Ground-state bootstrap of a circuit of six Josephson junctions on three islands

Superconducting islands 1, 2 and 3 and the ground, 0, are joined by the junctions 1–0 (area 0.5), 1–2 (area 0.5), 1–3 (area 0.5, flux phase π), 2–0, 2–3 (area 0.5, flux phase π) and 3–0. A junction of the default area, 1, has capacitance C and Josephson energy 3, in units of e²/2C. H = 4nᵀc⁻¹n + V, where c is the capacitance matrix in units of C, nⱼ = −i ∂/∂φⱼ counts Cooper pairs, with no cut-off, and
  V = −1.5 cos φ₁ − 3 cos φ₂ − 3 cos φ₃ + 1.5 cos(φ₁ − φ₃) − 1.5 cos(φ₁ − φ₂) + 1.5 cos(φ₂ − φ₃).
Bound the ground energy E₀ on both sides.

Bounds, including derived ones, are rounded outwards (lower ones down, upper ones up). Gaps and growth factors come from the printed numbers.

Here c = [1.5, −0.5, −0.5; −0.5, 2, −0.5; −0.5, −0.5, 2], so the charging energy is (120n₁² + 80n₁n₂ + 80n₁n₃ + 88n₂² + 64n₂n₃ + 88n₃²)/35. The ground state is invariant under (φ₁, φ₂, φ₃) → (−φ₁, −φ₂, −φ₃). For an angle θ, write i[H, θ] = 2κm with [θ, m] = i, and V′ = i[m, V]. The stationarity of m sin tθ is the recursion 2κt⟨m cos tθ m⟩ = ⟨V′ sin tθ⟩ − ½κt³⟨cos tθ⟩. For instance, at t = 1:
  θ = φ₁: κ = 24/7, m = (3n₁ + n₂ + n₃)/3, V′ = 1.5 sin φ₁ + sin φ₂ + sin φ₃ − sin(φ₁ − φ₃) + sin(φ₁ − φ₂)
    ⟨m cos θ m⟩ = (21 − 48⟨cos φ₁⟩ + 14⟨cos φ₂⟩ − 14⟨cos φ₃⟩ − 21⟨cos 2φ₁⟩ − 14⟨cos(φ₁ + φ₂)⟩ − 14⟨cos(φ₁ + φ₃)⟩ + 14⟨cos(φ₁ − φ₃)⟩ + 14⟨cos(φ₁ − φ₂)⟩ + 14⟨cos(2φ₁ − φ₃)⟩ − 14⟨cos(2φ₁ − φ₂)⟩)/192
  θ = φ₁ − φ₃: κ = 128/35, m = 0.625n₁ + 0.0625n₂ − 0.375n₃, V′ = 0.9375 sin φ₁ + 0.1875 sin φ₂ − 1.125 sin φ₃ − 1.5 sin(φ₁ − φ₃) + 0.84375 sin(φ₁ − φ₂) − 0.65625 sin(φ₂ − φ₃)
    ⟨m cos θ m⟩ = (−1680 + 1260⟨cos φ₁⟩ + 1050⟨cos φ₃⟩ − 4096⟨cos(φ₁ − φ₃)⟩ − 735⟨cos(φ₁ − φ₂)⟩ + 945⟨cos(φ₂ − φ₃)⟩ − 1050⟨cos(2φ₁ − φ₃)⟩ − 210⟨cos(φ₁ + φ₂ − φ₃)⟩ − 1260⟨cos(φ₁ − 2φ₃)⟩ + 210⟨cos(φ₁ − φ₂ − φ₃)⟩ + 1680⟨cos(2φ₁ − 2φ₃)⟩ − 945⟨cos(2φ₁ − φ₂ − φ₃)⟩ + 735⟨cos(φ₁ + φ₂ − 2φ₃)⟩)/16384

For a real periodic F, H is the local energy ε = (H exp F)/exp F plus a positive form in the operators ∂ⱼ − ∂ⱼF. Take
  F = 0.26 cos φ₁ + 0.56 cos φ₂ + 0.54 cos φ₃ − 0.24 cos(φ₁ − φ₃) + 0.28 cos(φ₁ − φ₂) − 0.23 cos(φ₂ − φ₃)
  ∂₁F = −0.26 sin φ₁ + 0.24 sin(φ₁ − φ₃) − 0.28 sin(φ₁ − φ₂)
  ∂₂F = −0.56 sin φ₂ + 0.28 sin(φ₁ − φ₂) + 0.23 sin(φ₂ − φ₃)
  ∂₃F = −0.54 sin φ₃ − 0.24 sin(φ₁ − φ₃) − 0.23 sin(φ₂ − φ₃)
  ε = (−52939 − 28257 cos φ₁ − 68236 cos φ₂ − 56594 cos φ₃ + 5070 cos 2φ₁ + 7280 cos(φ₁ + φ₂) + 7020 cos(φ₁ + φ₃) + 24713 cos(φ₁ − φ₃) − 31969 cos(φ₁ − φ₂) + 17248 cos 2φ₂ + 12096 cos(φ₂ + φ₃) + 27377 cos(φ₂ − φ₃) + 16038 cos 2φ₃ − 6240 cos(2φ₁ − φ₃) + 7280 cos(2φ₁ − φ₂) − 1344 cos(φ₁ + φ₂ − φ₃) − 7776 cos(φ₁ − 2φ₃) + 1512 cos(φ₁ − φ₂ + φ₃) − 168 cos(φ₁ − φ₂ − φ₃) + 9408 cos(φ₁ − 2φ₂) − 9016 cos(2φ₂ − φ₃) − 8694 cos(φ₂ − 2φ₃) + 4608 cos(2φ₁ − 2φ₃) − 6048 cos(2φ₁ − φ₂ − φ₃) + 6272 cos(2φ₁ − 2φ₂) + 3864 cos(φ₁ + φ₂ − 2φ₃) − 4508 cos(φ₁ − 2φ₂ + φ₃) + 3703 cos(2φ₂ − 2φ₃))/43750
A sum of squares proves ε ≥ −3.47, so E₀ ≥ −3.47.

At level L, an operator O combines products of up to L of V's exponentials, and of up to L − 1 with one nⱼ. Every state has ⟨O†O⟩ ≥ 0, and the ground state is stationary and has ⟨O†[H, O]⟩ ≥ 0 too. The least and greatest ⟨H⟩ that they allow bound E₀, by exactly checked semidefinite duals. The gap is from the lower bound to the best trial energy, relative to the energy gained from V, −E₀ ≈ 2.75.

L | operators | lower, from ⟨O†O⟩ alone | lower | upper | gap | seconds
1 | 16 | −3.52 | −3.17 | none | 0.15 | 0.1
2 | 94 | −2.810 | −2.7600 | −0.96 | 0.0020 | 28

Trial states give E₀ ≤ −2.31 (a product state) and E₀ ≤ −2.7545 (all |nⱼ| ≤ 9). The bootstrap's upper bound can't pass about −2.22, the ground energy with n shifted by (0.5, 0, 0.5), whose commutators are the same. With constraints left out at level 2:

restriction | lower | distance from the best trial energy grows by
no exponential multiplies an nⱼ | −2.841 | ×16
⟨O†[H, O]⟩ ≥ 0 only at level 1, stationarity kept | −2.805 | ×9.2
no new operator uses φ₁ | −2.779 | ×4.5

The constraints bound other means too. The last two columns are uncertified.

mean of | certified at level 2, with ⟨H⟩ ≤ the trial energy | an optimum of ⟨O†O⟩ ≥ 0 at level 1 | product state
cos φ₁ | [0.375, 0.430] | 0.42 | 0.43
cos(φ₁ − φ₂) | [0.470, 0.519] | 0.57 | 0.28
cos(φ₁ − φ₃) | [−0.124, −0.074] | −0.20 | 0.19
cos φ₂ | [0.571, 0.618] | 0.59 | 0.65

O = 0.3 sin φ₁ + 0.7 sin φ₂ − sin φ₃ + 0.4 sin(φ₁ − φ₃) + 0.2 sin(φ₁ − φ₂) + 0.5 sin(φ₂ − φ₃) has zero mean, ⟨O[H, O]⟩ ≤ 3.833 and ⟨O²⟩ ≥ 2.216, so E₁ − E₀ ≤ 1.730 (diagonalization gives 1.503). With a flux phase of 0 on junction 2–3 instead, level 2 and a trial state put E₀ in [−3.8959, −3.8862], lower by at least 1.12. Second-order perturbation theory gives −4.87, which is provably too low. The harmonic approximation min V + ½Σω, with min V ≈ −7.044 and ω ≈ 2.87, 3.98, 4.31, gives −1.464, which is provably too high.